Exactly solvable pieces for the spin-1 Heisenberg model on a bond-depleted dice lattice, J = (−3/4, 3/4, 1)

Spins 1 sit on an infinite dice lattice with 1/4 of its bonds removed. Its 2D cell has twelve sites (A, B1 to B3, C1, C2, D1 to D6), and C2(0,1) is C2 shifted by (0,1) cells. Each cell's 18 bonds form three symmetry classes:
class 1, J₁ = −3/4: B1–C1, B1–C2(0,1), B2–C1, B2–C2, B3–C1(1,−1), B3–C2 (making a connected net)
class 2, J₂ = 3/4: A–D1, A–D2, A–D3, A–D4, A–D5, A–D6 (making six-arm stars)
class 3, J₃ = 1: B1–D1, B1–D2, B2–D3(−1,0), B2–D5(−1,0), B3–D4, B3–D6 (making three-site paths)
H = Σ J Sᵢ·Sⱼ counts each bond once, with ħ = 1. Bound the ground-state energy per site, e.

Decimal bounds are rounded outwards (lower ones down, upper ones up). Gaps and percentages come from the printed numbers.

Let cₖ be the mean of ⟨S·S⟩ over class k. The classes have 1/2, 1/2 and 1/2 bonds per site, so e = −(3/8)c₁ + (3/8)c₂ + (1/2)c₃. An operator inequality on a small piece, averaged over its symmetry copies, constrains c₁, c₂ and c₃ in any state. Minimizing e under such constraints gives a lower bound. A piece's sites are numbered as listed, and a sum of spins shares its letter with its quantum number.

Single bonds allow −2 ≤ c₁, c₂, c₃ ≤ 1, so e ≥ −17/8, with the optimum c = (1, −2, −2).

Stars.
(a) On the two-arm star {B1, D1, D2}, K = S₂+S₃ and T = S₁+K give S₁·K = (1/2)T(T+1) − (1/2)K(K+1) − 1, with minimum −3 at (K, T) = (2, 1) (next −2 at (1, 0), then −1 at (1, 1) and (2, 2)). Its two bonds of class 3 give 2c₃ ≥ −3, which the last optimum's −4 violates.
(b) On the six-arm star {A, D1, D2, D3, D4, D5, D6}, K = S₂+…+S₇ and T = S₁+K give S₁·K = (1/2)T(T+1) − (1/2)K(K+1) − 1, with minimum −7 at (K, T) = (6, 5) (next −6 at (5, 4), then −5 at (4, 3)). Its six bonds of class 2 give 6c₂ ≥ −7, which the last optimum's −12 violates.
By c₁ ≤ 1, (a) and (b), e = (3/8)(−c₁) + (1/4)(2c₃) + (1/16)(6c₂) ≥ −3/8 − 3/4 − 7/16 = −25/16, now at c = (1, −7/6, −3/2).

Complete multipartite pieces.
(c) On the square {A, B1, D1, D2} (opposite corners first), K = S₁+S₂, L = S₃+S₄ and T = K+L give K·L = (1/2)T(T+1) − (1/2)L(L+1) − (1/2)K(K+1), with minimum −6 at (K, L, T) = (2, 2, 0) (next −5 at (2, 2, 1)). Its bonds 1–3, 1–4 (class 2) and 2–3, 2–4 (class 3) give 2c₂ + 2c₃ ≥ −6, which the last optimum's −16/3 satisfies.
They gain nothing, as c = (1, −7/6, −3/2) still satisfies the one inequality kept for these pieces.

Trial states give upper bounds.
Put D1, D2, D3, D4, D5 and D6 down and A, B1, B2, B3, C1 and C2 up in every cell. Then 0 of 6, 6 of 6 and 6 of 6 bonds are antiparallel, so c = (1, −1, −1) and e ≤ −5/4 = −1.25.
On each antiparallel bond, with i up and j down, now apply exp(−2iθ SˣᵢSʸⱼ), and write s = sin θ, u = cos θ. These gates commute, and a partner of spin S shortens a site's mean spin by u^(2S). Summing 2S over a site's partners gives m = 12 (A), 4 (B1, B2, B3, D1, D2, D3, D4, D5, D6) and 0 (C1, C2). With g = uᵐ⁻¹, a gated bond's ⟨S·S⟩ is multiplied by gᵢgⱼ + s(gᵢ + gⱼ), and any other's by u^(2S) for each partner that its ends don't share:
  c₁ = u⁴
  c₂ = −u¹⁴ − su³ − su¹¹
  c₃ = −u⁶ − 2su³
At s = 0.16, c ≈ (0.9495, −1.1266, −1.2329) and e ≤ −1.3949.

Each row keeps the pieces above it, except in the last column. Gaps run from the exact fractions above to the −1.3949 of the gated state, relative to its magnitude.
pieces added | inequalities kept for these pieces (the strongest for each left side) | e ≥ | gap | e ≥ from these and single bonds
single bonds | 6 | −2.1250 | 52% | −2.1250
stars | 7 | −1.5625 | 12% | −1.5625
complete multipartite pieces | 1 | −1.5625 | 12% | −1.7500
The last column also rests on:
  for complete multipartite pieces, e = (3/8)(−c₁) + (1/8)c₃ + (3/16)(2c₂ + 2c₃) ≥ −3/8 − 1/4 − 9/8 = −7/4
Of the inequalities kept in all rows together, five aren't printed above, as no bound in the table needs them.

So −1.5625 ≤ e ≤ −1.3949. The gated state leaves slack 0.0505 in c₁ ≤ 1, 0.5342 in (a) and 0.2404 in (b). Multiplied by 3/8, 1/4 and 1/16, that is 11%, 80% and 9% of the gap of 0.1676. With e ≤ −1.3949, the inequalities above force c₁ ≥ 0.553; −1.167 ≤ c₂ ≤ −0.719; −1.500 ≤ c₃ ≤ −1.164. Separable pairs have c₃ ≥ −1, so there are entangled bonds in class 3.